Contact forces on a line: energy bounds for AAB, ABB and AABB with masses 3 : 2

Particles on a continuous line, at zero total momentum, have H = Σpᵢ²/2mᵢ − Σgᵢⱼ δ(xᵢ − xⱼ), with ħ = 1, masses m_A = 3 and m_B = 2, and couplings g_AA = 3, g_AB = 3 and g_BB = −1. Like particles are bosons. Bound the bottom E of the spectrum of AAB, ABB and AABB, and test its stability.

Bounds given as decimals are rounded outwards (lower ones down, upper ones up), and decimal values of ε down. Percentages come from the printed numbers.

Pairs. If the kinetic energy is shared out as Σaᵢⱼpᵢⱼ², with pᵢⱼ conjugate to xᵢ − xⱼ, each attractive pair contributes at least −g²/4a. With μ the reduced mass, the naive a = 1/[2μ(N − 1)], for N particles, drops the pairs' overall motion, and Hall and Post's a = (mᵢ + mⱼ)/(2μΣm) does not. Their optimized version also mixes spectators' momenta into each pᵢⱼ (particles are numbered alphabetically). Percentages are gaps to the best upper bound, relative to its size.
For AAB, the attractive pairs AA and AB get a = (1/6, 5/24) and E ≥ −27/2 + 2 × (−54/5) = −351/10 (50%), or a = (1/4, 25/96) and E ≥ −9 + 2 × (−216/25) = −657/25 (12%). With p₁₂ = (p₁ − p₂)/2 and p₁₃ = (p₁ − p₃)/2 + (1/12)p₂, the shares can be a = (0.24099, 0.26592), rounded down, and E ≥ −26.26 (12%).
For ABB, the attractive pairs AB get a = 5/24 and E ≥ 2 × (−54/5) = −108/5 (135%), or a = 25/84 and E ≥ 2 × (−189/25) = −378/25 (64%). With p₁₂ = (p₁ − p₂)/2 + (30/103)p₃, the shares can be a = 0.39925, rounded down, and E ≥ −11.272 (23%).
For AABB, the attractive pairs AA and AB get a = (1/9, 5/36) and E ≥ −81/4 + 4 × (−81/5) = −1701/20 (124%), or a = (1/5, 5/24) and E ≥ −45/4 + 4 × (−54/5) = −1089/20 (43%). With p₁₂ = (p₁ − p₂)/2 and p₁₃ = (p₁ − p₃)/2 + (5/36)p₂ + (31/144)p₄, the shares can be a = (0.20594, 0.24421), rounded down, and E ≥ −47.78 (26%).

Orderings. Cut space into the orderings of the particles, and split each contact's g into shares y and y′ for the two orderings that meet there. In one ordering, give the particles numbers u that step up by y from left to right. Completing the squares |∂ᵢΨ + 2mᵢuᵢΨ|², with Σmu shifted to 0, absorbs those shares and leaves the energy ε = −2[Σmu² − (Σmu)²/Σm], so E ≥ min ε. One choice is y = g/2. Another is Barta's, 2mᵢuᵢ = −∂ᵢ ln ψ for ψ = exp(−Σκᵢⱼ|xᵢ − xⱼ|) with κ = μg, and then ε is ψ's local energy. Mirror images are counted together.
For AAB, κ = 9/2 (AA) and 18/5 (AB).
ordering | ε for y = g/2 | 2mu from ψ | its ε
AAB | −351/16 | −81/10, 9/10, 36/5 | −24.03
ABA | −27 | −81/10, 0, 81/10 | −21.87
Halving is limited by ABA, where u = (0, 3/2, 3) and E ≥ −2[63/2 − 12²/8] = −27 (16%). Barta's choice is limited by AAB, and gives E ≥ −24.03 (2.8%).
For ABB, κ = 18/5 (AB) and −1 (BB).
ordering | ε for y = g/2 | 2mu from ψ | its ε
ABB | −41/7 | −36/5, 23/5, 13/5 | −781/50
BAB | −18 | −13/5, 0, 13/5 | −169/50
Halving is limited by BAB, where u = (0, 3/2, 3) and E ≥ −2[99/4 − (21/2)²/7] = −18 (96%). Barta's choice is limited by ABB, and gives E ≥ −781/50 (70%).
For AABB, κ = 9/2 (AA), 18/5 (AB) and −1 (BB).
ordering | ε for y = g/2 | 2mu from ψ | its ε
AABB | −529/20 | −117/10, −27/10, 41/5, 31/5 | −1009/20
ABAB | −279/5 | −117/10, 1, 9/2, 31/5 | −721/20
ABBA | −77/4 | −117/10, 1, −1, 117/10 | −46.13
BAAB | −189/4 | −31/5, −9/2, 9/2, 31/5 | −25.97
Halving is limited by ABAB, where u = (0, 3/2, 3, 9/2) and E ≥ −2[72 − 21²/10] = −279/5 (47%). Barta's choice is limited by AABB, and gives E ≥ −1009/20 (33%).

Best shares. Maximizing min ε, with y + y′ ≥ g at each contact, is a convex problem, whose solution is rounded here. The last column compares its multipliers with the orderings' probabilities in the best one-term trial state, each rounded so that they add up to 1. For AAB:
ordering | y | ε | probability
AAB | 1.5, 1.604 | −23.38 | 0.703 / 0.698
ABA | 1.396, 1.396 | −23.39 | 0.297 / 0.302
So E ≥ −23.39, and with six decimals in y, E ≥ −23.3775 (0.026%, 0.05 s).
For ABB:
ordering | y | ε | probability
ABB | 1.89, −0.5 | −9.722 | 0.611 / 0.500
BAB | 1.11, 1.11 | −9.857 | 0.389 / 0.500
So E ≥ −9.857, and with six decimals in y, E ≥ −9.775 (6.3%, 0.01 s).
For AABB:
ordering | y | ε | probability
AABB | 1.5, 2.05, −0.5 | −38.47 | 0.323 / 0.271
ABAB | 1.76, 0.95, 0.97 | −38.35 | 0.330 / 0.345
ABBA | 2.03, −0.5, 2.03 | −38.53 | 0.110 / 0.109
BAAB | 1.24, 1.5, 1.24 | −38.44 | 0.237 / 0.275
So E ≥ −38.53, and with six decimals in y, E ≥ −38.43 (1.1%, 0.02 s).

Upper bounds. The state exp(−Σ c × gap between neighbours) is continuous if each rate c depends only on the two groups that the gap separates, and an ordering then has weight Π1/c, as does its mirror image.
For AAB, ψ has c = 81/10 (A|AB) and 36/5 (B|AA), and the weighted mean of its unrounded ε gives E ≤ −1215/52. Rates (8.2, 7.1) give −23.3688, and a sum of six such terms gives −23.3714 (0.2 s).
For ABB, ψ has c = 36/5 (A|BB) and 13/5 (B|AB), and the weighted mean of its ε gives E ≤ −8.512. Rates (6.6, 3.3) give −9.075, and a sum of six such terms gives −9.198 (0.3 s).
For AABB, ψ has c = 117/10 (A|ABB), 31/5 (B|AAB), 72/5 (AA|BB) and 107/10 (AB|AB), and the weighted mean of its unrounded ε gives E ≤ −37.35. Rates (11, 6.9, 14, 11) give −37.81, and a sum of six such terms gives −38.03 (0.8 s).

Result. The same method bounds the fragments, whose energies are the break-up thresholds. For AAB, −23.3775 ≤ E ≤ −23.3714. The thresholds obey E(AA) ≥ −27/4 and E(AB) ≥ −27/5, so AAB is stable by at least 16. For ABB, −9.775 ≤ E ≤ −9.198. The thresholds obey E(AB) ≥ −27/5 and E(BB) ≥ 0, so ABB is stable by at least 3.7. For AABB, −38.43 ≤ E ≤ −38.03. The thresholds obey E(AAB) ≥ −23.38, E(AB) + E(AB) ≥ −10.80, E(ABB) ≥ −9.78 and E(BB) + E(AA) ≥ −6.75, so AABB is stable by at least 14.